A wire network of five cells at flux 1/8 per square

· 1 2 ·
3 1 4 ·
3 3 4 4
5 5 · ·

Equal digits mark the unit squares of one cell, and thin wires follow the cells' outlines. With f = 1/8 flux quanta per square, bound the lowest eigenvalue λ of (−i d/ds − a)², where a is the vector potential along a wire and junctions are Kirchhoff. In a superconductor, λ sets the Little–Parks shift of Tc.

Bounds are rounded outwards (lower ones down, upper ones up). Percentages come from the printed bounds.

From the picture's lower left corner, the junctions are at A(2, 4), B(1, 3), C(2, 3), D(3, 3), E(2, 2), F(0, 1), G(2, 1). A ring of length P whose flux is δ from an integer costs at least (2πδ/P)². Share out each wire's kinetic energy among rings:

cells enclosed | wires | P | flux | level | share | share×level ≥
1 | AB AC BE CE | 6 | 1/4 | π²/144 | 1/5 | 0.0137
2 | AC AD CD | 4 | 1/8 | π²/256 | 1/10 | 0.0038
3 | BE BF EG FG | 8 | 3/8 | 9π²/1024 | 2/5 | 0.0346
4 | CD CE DG EG | 8 | 3/8 | 9π²/1024 | 1/5 | 0.0173
5 | FG FG′ | 6 | 1/4 | π²/144 | 1/2 | 0.0342
1, 2 | AB AD BE CD CE | 8 | 3/8 | 9π²/1024 | 3/10 | 0.0260
2, 4 | AC AD CE DG EG | 10 | 1/2 | π²/100 | 3/10 | 0.0296
3, 5 | BE BF EG FG′ | 10 | 5/8 | 9π²/1600 | 1/10 | 0.0055
1, 3, 4, 5 | AB AC BF CD DG FG′ | 16 | 5/4 | π²/1024 | 1/10 | 0.0009
1, 2, 3, 4, 5 | AB AD BF DG FG′ | 16 | 11/8 | 9π²/4096 | 3/10 | 0.0065

No wire's shares may exceed 1 in all, and each wire collects share×level from every ring through it. The phase θ is for later.

wire | cells beside it | ℓ | θ = 2πf∫x dy | share used | cost per probability
AB | 1 | 2 | −π/4 | 9/10 | 0.0137 + 0.0260 + 0.0009 + 0.0065 = 0.0471
AC | 1, 2 | 1 | −π/2 | 7/10 | 0.0137 + 0.0038 + 0.0296 + 0.0009 = 0.0480
AD | 2 | 2 | −3π/4 | 1 | 0.0038 + 0.0260 + 0.0296 + 0.0065 = 0.0659
BE | 1, 3 | 2 | −π/4 | 1 | 0.0137 + 0.0346 + 0.0260 + 0.0055 = 0.0798
BF | 3 | 3 | 0 | 9/10 | 0.0346 + 0.0055 + 0.0009 + 0.0065 = 0.0475
CD | 2, 4 | 1 | 0 | 7/10 | 0.0038 + 0.0173 + 0.0260 + 0.0009 = 0.0480
CE | 1, 4 | 1 | −π/2 | 1 | 0.0137 + 0.0173 + 0.0260 + 0.0296 = 0.0866
DG | 4 | 5 | −7π/4 | 9/10 | 0.0173 + 0.0296 + 0.0009 + 0.0065 = 0.0543
EG | 3, 4 | 1 | −π/2 | 1 | 0.0346 + 0.0173 + 0.0296 + 0.0055 = 0.0870
FG | 3, 5 | 2 | 0 | 9/10 | 0.0346 + 0.0342 = 0.0688
FG′ | 5 | 4 | π/2 | 1 | 0.0342 + 0.0055 + 0.0009 + 0.0065 = 0.0471

The cheapest wire bounds the whole, so λ ≥ 0.0471, set by AB and FG′. From above, London's trial state has constant modulus. If its phase winds (0, 0, 1, 0, 0) times around the cells, its loop currents 2πj obey Kirchhoff's equations, with lengths as resistances and winding − flux as the source:

6j₁ − j₂ − 2j₃ − j₄ = −1/4
−j₁ + 4j₂ − j₄ = −1/8
−2j₁ + 8j₃ − j₄ − 2j₅ = 1 − 3/8
−j₁ − j₂ − j₃ + 8j₄ = −3/8
−2j₃ + 6j₅ = −1/4

Thus j ≈ (−0.0408, −0.0544, 0.0557, −0.0518, −0.0231), and Σj×(right side) ≈ 0.07701. Times 4π², over the total length 24, this gives λ ≤ 0.1267. The windings (0, 0, 0, 1, 0) give the next-lowest value, 0.1619.

Solving on each wire gives an exact count. The levels below k² number Σ⌊kℓ/π⌋ plus the negative pivots of the Hermitian matrix with diagonal Σ cot kℓ and off-diagonals −Σexp(iθ)/sin kℓ.

Here every kℓ is below π, so only the pivots count.

k | pivots, A to G | count
0.3291 | 5.51, 2.76, 6.74, 1.29, 2.38, 1.04, 0.0035 | 0
0.3292 | 5.51, 2.76, 6.74, 1.28, 2.37, 1.04, −0.0051 | 1

The count gives 0.108306 ≤ λ ≤ 0.108373. The rings reach 43% of that upper bound, and London's exceeds it by 17%.

The three methods at this and other fields:

flux f | rings' bound, best shares | λ | London's bound | windings
1/20 | 0.0195 | 0.0317 to 0.0318 | 0.0324 | (0, 0, 0, 0, 0)
1/10 | 0.0459 | 0.0959 to 0.0960 | 0.121 | (0, 0, 1, 0, 0)
1/8 | 0.0500 | 0.108306 to 0.108373 | 0.127 | (0, 0, 1, 0, 0)
1/5 | 0.0559 | 0.125 to 0.126 | 0.139 | (0, 0, 1, 1, 0)
3/10 | 0.0451 | 0.114 to 0.115 | 0.148 | (1, 0, 1, 1, 1)
2/5 | 0.0301 | 0.0678 to 0.0679 | 0.103 | (1, 0, 1, 1, 1)
1/2 | 0.0505 | 0.0947 to 0.0948 | 0.193 | (1, 0, 1, 2, 1)